Effective mass along ∇y from the ground state's density, in a body-centred orthorhombic lattice with space group Ima2

In the infinite continuum, H = −∇² + (∇²√ρ)/√ρ has ground state √ρ, where

ρ = 1 − 0.3 C₁ + 0.2 C₂ + 0.3 C₃
C₁ = sin x sin y
C₂ = cos y cos z
C₃ = sin 2z

The coordinates are the phases of the reciprocal basis vectors, in which ∇² = ∂x² + 0.75∂y² + 1.25∂z². For small k along ∇y the lowest band is φ|k|². Bound φ = m/m*, which is also a mean-field condensate's superfluid fraction at this density.

Bounds are rounded outwards (lower ones down, upper ones up). Percentages come from the printed numbers.

For periodic u, the state √ρ exp(iκ(y + u)) has energy κ²J, where J = ⟨ρ|∇(y + u)|²⟩ is a mean over the cell. The best u is exact to order κ², so φ = min J/0.75. Subdividing the cell proves 0.36 ≤ ρ ≤ 1.64, so φ ≥ 0.36. By Cauchy–Schwarz, any conserved current also gives a lower bound. A uniform one gives φ ≥ 1/⟨1/ρ⟩ ≥ 0.91, and straight streamlines (Leggett) the mean of each line's harmonic mean, φ ≥ 0.96. At fixed y, ρ averages to 1, so no u(y) improves on φ ≤ 1.

Any u has a residual r = ∇·ρ∇(y + u), and correcting it would lower J by exactly ⟨r (−∇·ρ∇)⁻¹ r⟩. Replacing ρ there by its extremes puts the minimum between J − R/0.36 and J − R/1.64, where R = ⟨r (−∇²)⁻¹ r⟩. These ten waves are needed, with −∇²f = tf:

wave | t | mean square
f₁ = sin x cos y | 1.75 | 1/4
f₂ = sin y cos z | 2 | 1/4
f₃ = sin y sin z | 2 | 1/4
f₄ = sin x cos z | 2.25 | 1/4
f₅ = sin 2y | 3 | 1/2
f₆ = sin x cos 2y cos z | 5.25 | 1/8
f₇ = sin x cos y sin 2z | 6.75 | 1/8
f₈ = cos 2x sin 2y | 7 | 1/4
f₉ = sin 2y cos 2z | 8 | 1/4
f₁₀ = sin y sin 3z | 12 | 1/4

∇y·∇C₁ = 0.75 f₁, ∇y·∇C₂ = −0.75 f₂ and ∇y·∇C₃ = 0. So u = 0 has r = −0.225 f₁ − 0.15 f₂ and R = 0.225²×(1/4)/1.75 + 0.15²×(1/4)/2 ≈ 0.01004, giving 0.962 ≤ φ ≤ 0.992. Next vary u in f₁ and f₂.

−∇·(C₁∇f₁) = (3/8) f₅ − (7/8) f₈
−∇·(C₂∇f₁) = (1/2) f₄ + (5/4) f₆
−∇·(C₃∇f₁) = (7/4) f₇
−∇·(C₁∇f₂) = (5/8) f₄ − (11/8) f₆
−∇·(C₂∇f₂) = (3/8) f₅ + f₉
−∇·(C₃∇f₂) = −(1/4) f₃ + (9/4) f₁₀

With coefficients c₁ and c₂, J = 0.75 + 0.1125 c₁ + 0.075 c₂ + 0.4375 c₁² + 0.5 c₂². Near its minimum, u = −0.13 f₁ − 0.07 f₂ has J ≈ 0.739969 and
r = 0.0025 f₁ − 0.01 f₂ − 0.00525 f₃ − 0.000125 f₄ − 0.009375 f₅ + 0.061375 f₆ + 0.06825 f₇ + 0.034125 f₈ + 0.014 f₉ + 0.04725 f₁₀.
Then R ≈ 0.000302 (its largest parts being 30% from f₆, 29% from f₇ and 15% from f₁₀), so 0.98550 ≤ φ ≤ 0.98638. The best u has the symmetry of ∇y·∇ρ, and all such waves up to a cutoff give:

symmetrized waves in u | J/0.75 ≤ | φ ≥ | φ ≤ | width/(1 − φ) | time
3 with t ≤ 2 | 0.98661 | 0.98551 | 0.98637 | 6.2% | 0.9 ms
8 with t ≤ 5.25 | 0.98646 | 0.98573 | 0.98630 | 4.1% | 0.8 ms
18 with t ≤ 8 | 0.98627 | 0.98602 | 0.98622 | 1.4% | 5 ms
40 with t ≤ 15.25 | 0.986176 | 0.986155 | 0.986171 | 0.12% | 1 ms
89 with t ≤ 27.75 | 0.9861695 | 0.9861629 | 0.9861681 | 0.038% | 2 ms
203 with t ≤ 48 | 0.98616676 | 0.98616646 | 0.98616669 | 0.0017% | 8 ms

So 1.01402735 ≤ m*/m ≤ 1.01402760. Second order in ρ − 1 gives 1 − 0.01004/0.75, which is provably too high, by about 3.2% of 1 − φ. Along ∇x, φ lies in [0.9867, 0.9868], so that direction is lighter. Along ∇z, φ lies in [0.9456, 0.9457], so that direction is heavier.

Changing the modulation gives:

ρ | second order | certified φ
1 − 0.15 C₁ + 0.1 C₂ + 0.15 C₃ | 0.9967 | [0.9966, 0.9967]
1 + 0.2 C₂ + 0.3 C₃ | 0.9963 | [0.9961, 0.9962]
1 − 0.3 C₁ + 0.3 C₃ | 0.9904 | [0.9901, 0.9902]
1 − 0.3 C₁ + 0.2 C₂ | 0.9866 | [0.9863, 0.9864]